A local average in the lattice gas on the stacked Lieb lattice with two types of bond

The infinite stacked Lieb lattice has sites A, B and C in each cell (x,y,z). With a bare letter meaning cell 0, the bonds of type 1 are the translates of A–B, A–B(−1,0,0), A–C and A–C(0,−1,0); those of type 2 are the translates of A–A(0,0,1), B–B(0,0,1) and C–C(0,0,1). Each site holds n = 0 or 1 particles. The Boltzmann weight has a factor (5/3)^(nᵢnⱼ) for each bond of type 1, (1/2)^(nᵢnⱼ) for each bond of type 2 and (2/3)^nᵢ for each site. Bound ⟨nᵢ⟩ on site A, averaged over the lattice's symmetries, in any periodic Gibbs state.

Bounds are rounded outwards (lower ones down, upper ones up), and the gaps between them come from the printed numbers.

Averaging over lattice symmetries keeps a state Gibbs. In a Gibbs state any finite set of free sites has Boltzmann probabilities given its boundary (the Dobrushin–Lanford–Ruelle equations), but the boundary's distribution is unknown. So any quantity's average lies between its least and greatest conditional mean, and terms that average to zero by symmetry may be added to it first. The tables give these conditional means, with one boundary state for each distinct row of means, and in each ⟨X⟩ is the wanted average.

Let site 0 = A be free, with the boundary 1 = B, 2 = B(−1,0,0), 3 = C, 4 = C(0,−1,0), 5 = A(0,0,1), 6 = A(0,0,−1). Take X = n₀ and Y = (n₅ + n₆)/2. By symmetry ⟨X⟩ = ⟨Y⟩.
boundary | odds 0:1 | X | Y | X − (2/9)(X − Y) | X − (4/17)(X − Y)
000000 | 3:2 | 2/5 | 0 | 0.311 | 0.306
000001 | 3:1 | 1/4 | 1/2 | 11/36 | 0.309
000011 | 6:1 | 1/7 | 1 | 0.333 | 0.345
000100 | 9:10 | 10/19 | 0 | 0.409 | 0.402
000101 | 9:5 | 5/14 | 1/2 | 0.389 | 0.391
000111 | 18:5 | 5/23 | 1 | 0.391 | 0.402
001100 | 27:50 | 50/77 | 0 | 0.505 | 0.497
001101 | 27:25 | 25/52 | 1/2 | 0.485 | 0.485
001111 | 54:25 | 25/79 | 1 | 0.468 | 0.477
011100 | 81:250 | 250/331 | 0 | 0.587 | 0.578
011101 | 81:125 | 125/206 | 1/2 | 0.583 | 0.582
011111 | 162:125 | 125/287 | 1 | 0.561 | 0.568
111100 | 243:1250 | 0.837 | 0 | 0.651 | 0.640
111101 | 243:625 | 625/868 | 1/2 | 0.671 | 0.6683
111111 | 486:625 | 0.56256 | 1 | 0.660 | 0.665
X − (2/9)(X − Y) is least at 000001, so ⟨X⟩ ≥ 11/36. X − (4/17)(X − Y) is greatest at 111101, so ⟨X⟩ ≤ 0.6683.

Using every such identity gives a linear program for the boundary states' probabilities. Each row below adds one set of free sites, which replaces any that it contains. Gaps are relative to |⟨nᵢ⟩|, which is 0.449 at the last row's midpoint.
region added | unknowns | ⟨nᵢ⟩ ≥ | ⟨nᵢ⟩ ≤ | gap | time
each single site | 27 | 0.435 | 0.472 | 8.2% | 0.04 s
B, B(0,0,1) | 42 | 0.437 | 0.462 | 5.6% | 0.02 s
B(−1,0,0), A | 144 | 0.444 | 0.455 | 2.4% | 0.05 s
A, A(0,0,1) | 267 | 0.4459 | 0.4530 | 1.6% | 0.1 s
B, B(0,0,1), B(0,0,2) | 327 | 0.4463 | 0.4522 | 1.3% | 0.2 s
B(−1,0,−1), B(−1,0,0), A | 591 | 0.4472 | 0.4513 | 0.91% | 0.6 s
B(−1,0,−1), B(−1,0,0), A, B(−1,0,1) | 555 | 0.4473 | 0.4513 | 0.89% | 0.4 s
B(0,0,−1), A, B, A(1,0,0), B(0,0,1) | 891 | 0.4476 | 0.4509 | 0.73% | 1 s

In row 3, the range is [0.154, 0.807] from one region and its own symmetries alone, [0.439, 0.469] with identities between single sites and [0.442, 0.461] with those between pairs. Using translations as the only lattice symmetry gives [0.372, 0.562]. The largest shifts, in total variation, that each neighbour alone can cause in a site's distribution sum to as much as 4×0.1270 + 2×0.1713 ≈ 0.851, so Dobrushin's criterion proves the Gibbs state unique. With the weight (5/3)^(nᵢnⱼ) changed to w^(nᵢnⱼ), row 3 gives [0.347, 0.360] at w = 6/5, [0.374, 0.387] at w = 4/3, [0.588, 0.628] at w = 5/2 and [0.780, 0.873] at w = 4.